Boundary terms in a cluster bound for the attractive Hubbard model on the two-leg ladder with flux π at n = 1

Spin-½ electrons move on an infinite one-dimensional lattice with sites A and B in each cell. Each cell's bonds, with the far end's cell offset in brackets, are of two types:
  α: A–A(1), with t = 1; B–B(1), with t = −1
  β (rungs): A–B, with t = 0.5
Each site has three bonds.

  H = −Σ_bonds t T_ij + Σ_sites (U/2) q_i²,

with T_ij = Σ_σ (c†_iσ c_jσ + h.c.) and q_i = n_i − 1. Here U = −4. There is n = 1 electron per site, and e is the ground-state energy per site.

Take the cluster A0 B0 A1 B1 A2 B2, with sites numbered 1 to 6 in that order. Sites are named by position, so B1 is site B of cell 1. Which equalities between the means of equivalent operators raise its lower bound on e most, starting from equal weights?

Bounds are rounded outwards (lower ones down, upper ones up). Gaps and percentages come from the printed numbers.

Averaging a ground state over the lattice's symmetries keeps its energy and gives equivalent terms equal means. All sites are equivalent. Symmetries may change signs of c, so within a type a hopping on a bond of opposite t counts with a minus sign. So if a cluster operator h has the same total coefficient, for each type of term, as one cell of H, then 2e = ⟨h⟩, which is at least the lowest level λ of h over all sectors of particle number and Sᶻ. Particle–hole symmetry makes a chemical potential unnecessary. A cluster's means refer to the lowest state of h, or to a mixture if there are several. The cluster has the bonds α 13 24 35 46, β 12 34 56. Equal weights give
  h = −0.5(T_13 + T_35) + 0.5(T_24 + T_46) − (1/6)(T_12 + T_34 + T_56) − (2/3)(q_1² + q_2² + q_3² + q_4² + q_5² + q_6²),
and e ≥ −2.8782. The largest sector has 400 states. Some of the means that should agree are (uncertified)
  q_1² 0.779, q_2² 0.779, q_3² 0.692, q_4² 0.692;
  T_12 0.769, T_34 0.402.

Upper bounds come from trial states. Uncorrelated sites, filled at random so as to minimize just the on-site terms, have energy −2. A BCS state (on-site pair amplitudes up to 0.36) gives e ≤ −2.5316. Matrix-product states of bond dimension 16, 40 and 100 give e ≤ −2.6091, −2.6422 and −2.6465. A gap is the distance from a lower bound to −2.6465, relative to the energy −2 + 2.6465 = 0.6465 gained over the uncorrelated sites.

If operators F and G are equivalent in the lattice, a multiple of F − G may be added to h, and the best one forces ⟨F⟩ = ⟨G⟩. The sign changes can also make a mean vanish. Such operators are left out here, although forcing them to zero may gain more than any of these relations. Below, operators are averaged over the permutations generated by (1 5)(2 6). We write S_i for the spin at i, P_ij = c†_i↑ c†_i↓ c_j↓ c_j↑ + h.c., X_ij = Σ_σ (c†_iσ c_jσ + h.c.)(n_i,−σ − ½), Y_ij = Σ_σ (c†_iσ c_jσ + h.c.)(n_i,−σ − n_j,−σ)², S_ij = ½ c†_i σ c_j + h.c. (σ being the Pauli matrices) and R_kij = c†_k↑ c†_k↓ (c_i↓ c_j↑ + c_j↓ c_i↑) + h.c. For the five types of operator whose means disagree most, among simple ones on up to three orbitals, imposing just the most violated relation gives
  T_12 − T_34, with mean 0.367: e ≥ −2.8613;
  Y_12 − Y_34, with mean 0.333: e ≥ −2.8566;
  P_12 − P_34, with mean 0.313: e ≥ −2.8535;
  q_3 q_4 − q_1 q_2, with mean 0.313: e ≥ −2.8544;
  q_3² T_12 − q_1² T_34, with mean 0.200: e ≥ −2.8720.
Each step below makes such trials and keeps the best, reoptimizing all coefficients. An arrow is a translation, and ~ another symmetry.
step | F | G | their sites | ⟨F⟩, ⟨G⟩ before | both after | lower bound | its rise as a share of the starting gap
1 | P_12 | P_34 | A0 B0 → A1 B1 | 0.384, 0.071 | 0.075 | −2.8535 | 11%
2 | q_1² q_2² | q_3² q_4² | A0 B0 → A1 B1 | 0.646, 0.492 | 0.560 | −2.8125 | 18%
3 | T_12 | T_34 | A0 B0 → A1 B1 | 0.750, 0.327 | 0.461 | −2.7851 | 12%
4 | q_3 q_4 | q_1 q_2 | A1 B1 → A0 B0 | −0.072, −0.331 | −0.084 | −2.7829 | 0.9%
5 | Y_34 | Y_12 | A1 B1 → A0 B0 | 0.286, 0.264 | 0.276 | −2.7823 | 0.3%
6 | S_3·S_14 | S_1·S_23 | A1 A0 B1 ~ A0 B0 A1 | −0.076, −0.086 | −0.078 | −2.7816 | 0.3%
7 | −S_4·S_23 | −S_2·S_14 | B1 B0 A1 ~ B0 A0 B1 | −0.074, −0.086 | −0.077 | −2.7807 | 0.4%
8 | q_3² S_2·S_4 | q_1² S_2·S_4 | A1 B0 B1 ~ A0 B0 B1 | −0.061, −0.068 | −0.063 | −2.7781 | 1.1%
9 | −q_4² T_13 | −q_2² T_13 | B1 A0 A1 ~ B0 A0 A1 | −0.859, −0.895 | −0.870 | −2.7766 | 0.6%
10 | X_32 | X_14 | A1 B0 ~ A0 B1 | 0.029, 0.011 | 0.023 | −2.7762 | 0.2%
11 | R_314 | R_123 | A1 A0 B1 ~ A0 B0 A1 | 0.193, 0.178 | 0.188 | −2.7759 | 0.1%
12 | q_1 T_36 | −q_2 T_45 | A0 A1 B2 ~ B0 B1 A2 | −0.010, −0.030 | −0.019 | −2.7757 | 0.1%
13 | q_3 T_15 | q_4 T_26 | A1 A0 A2 ~ B1 B0 B2 | −0.565, −0.596 | −0.580 | −2.7756 | 0.04%
14 | −q_2 T_14 | −q_4 T_23 | B0 A0 B1 ~ B1 B0 A1 | −0.175, −0.192 | −0.186 | −2.7754 | 0.1%
15 | q_2 q_6 | q_1 q_5 | B0 B2 ~ A0 A2 | 0.211, 0.189 | 0.199 | −2.7752 | 0.1%

At step 2 the largest mismatch, 0.305 between q_3 q_4 and q_1 q_2, would have gained 0.0126, against 0.0410 for the one kept. Steps 1, 2, 4, 5, 6, 7, 8, 9, 10, 11, 12, 13, 14 and 15 bring in operators that h did not contain. Rounded to three decimals, the final certificate adds to h
  0.058(P_12 − P_34) + 1.088(q_1² q_2² − q_3² q_4²) + 0.308(T_12 − T_34) + 0.029(q_3 q_4 − q_1 q_2) + 0.176(Y_34 − Y_12) + 0.236(S_3·S_14 − S_1·S_23) + 0.202(−S_4·S_23 + S_2·S_14) + 1.431(q_3² S_2·S_4 − q_1² S_2·S_4) + 0.265(−q_4² T_13 + q_2² T_13) + 0.238(X_32 − X_14) + 0.104(R_314 − R_123) + 0.036(q_1 T_36 + q_2 T_45) + 0.056(q_3 T_15 − q_4 T_26) + 0.05(−q_2 T_14 + q_4 T_23) + 0.037(q_2 q_6 − q_1 q_5).
With 0, 1, 2, … electrons the lowest levels are about −4.00, −4.17, −4.85, −5.05, −5.550, −5.512, −5.550, −5.512, −5.550, −5.05, −4.85, −4.17, −4.00. The proved minimum gives e ≥ −5.5505/2 ≥ −2.7753. A separate certificate, not shown, has less rounded coefficients, and its own minimum over all particle numbers gives −2.7752.

Optimizing the weights of H's terms imposes 5 relations and gives −2.7791. Whole families add to that:
family | more relations | lower bound | share of that gap closed
+ Y_ij | 2 | −2.7762 | 2.2%
+ S_k·S_ij | 8 | −2.7764 | 2.0%
+ R_kij | 8 | −2.7776 | 1.1%
+ P_ij | 4 | −2.7778 | 1.0%
+ q_i q_j | 4 | −2.7778 | 1.0%
+ q_k T_ij | 8 | −2.7779 | 0.9%
+ q_i² q_j² | 4 | −2.7787 | 0.3%
+ X_ij | 4 | −2.7789 | 0.2%
+ q_k² S_i·S_j | 19 | −2.7789 | 0.2%
+ the families on up to two orbitals together | 22 | −2.7758 | 2.5%
+ the families on up to three orbitals together | 76 | −2.7717 | 5.6%
The first eight families' largest mismatches at the optimized weights are Y_12 0.369 against Y_34 0.287; S_3·S_14 −0.078 against S_1·S_23 −0.092; R_314 0.222 against R_123 0.173; P_12 0.333 against P_34 0.091; q_3 q_4 −0.091 against q_1 q_2 −0.333; q_1 T_23 −0.173 against q_3 T_14 −0.222; q_1² q_2² 0.582 against q_3² q_4² 0.575; X_32 0.019 against X_14 0.010.
The families S_i·S_j and q_k² T_ij, with 15 relations in all, gain next to nothing alone and have no row. The last row took 2 s from a warm start, and the 15 chosen relations reach 97% of its gain over their starting point.

The gap 0.1252 of the best bound splits among the terms of H by the difference of their uncertified means (each T as on the first bond of its type):
term | coefficient per site | mean in the bound | in the best trial state | part of the gap
q_i² | −2 | 0.7535 | 0.7546 | −0.0022
T_ij on α bonds | −1 | 1.1568 | 0.9731 | 0.1837
T_ij on β bonds | −0.25 | 0.4317 | 0.6570 | −0.0563

Result: −2.7717 ≤ e ≤ −2.6465, a gap of 19%. The lower bound comes from adding the families on up to three orbitals together, by a separate certificate that is not shown. The best mean-field energy found, −2.5316, is too high by 0.1149 to 0.2401.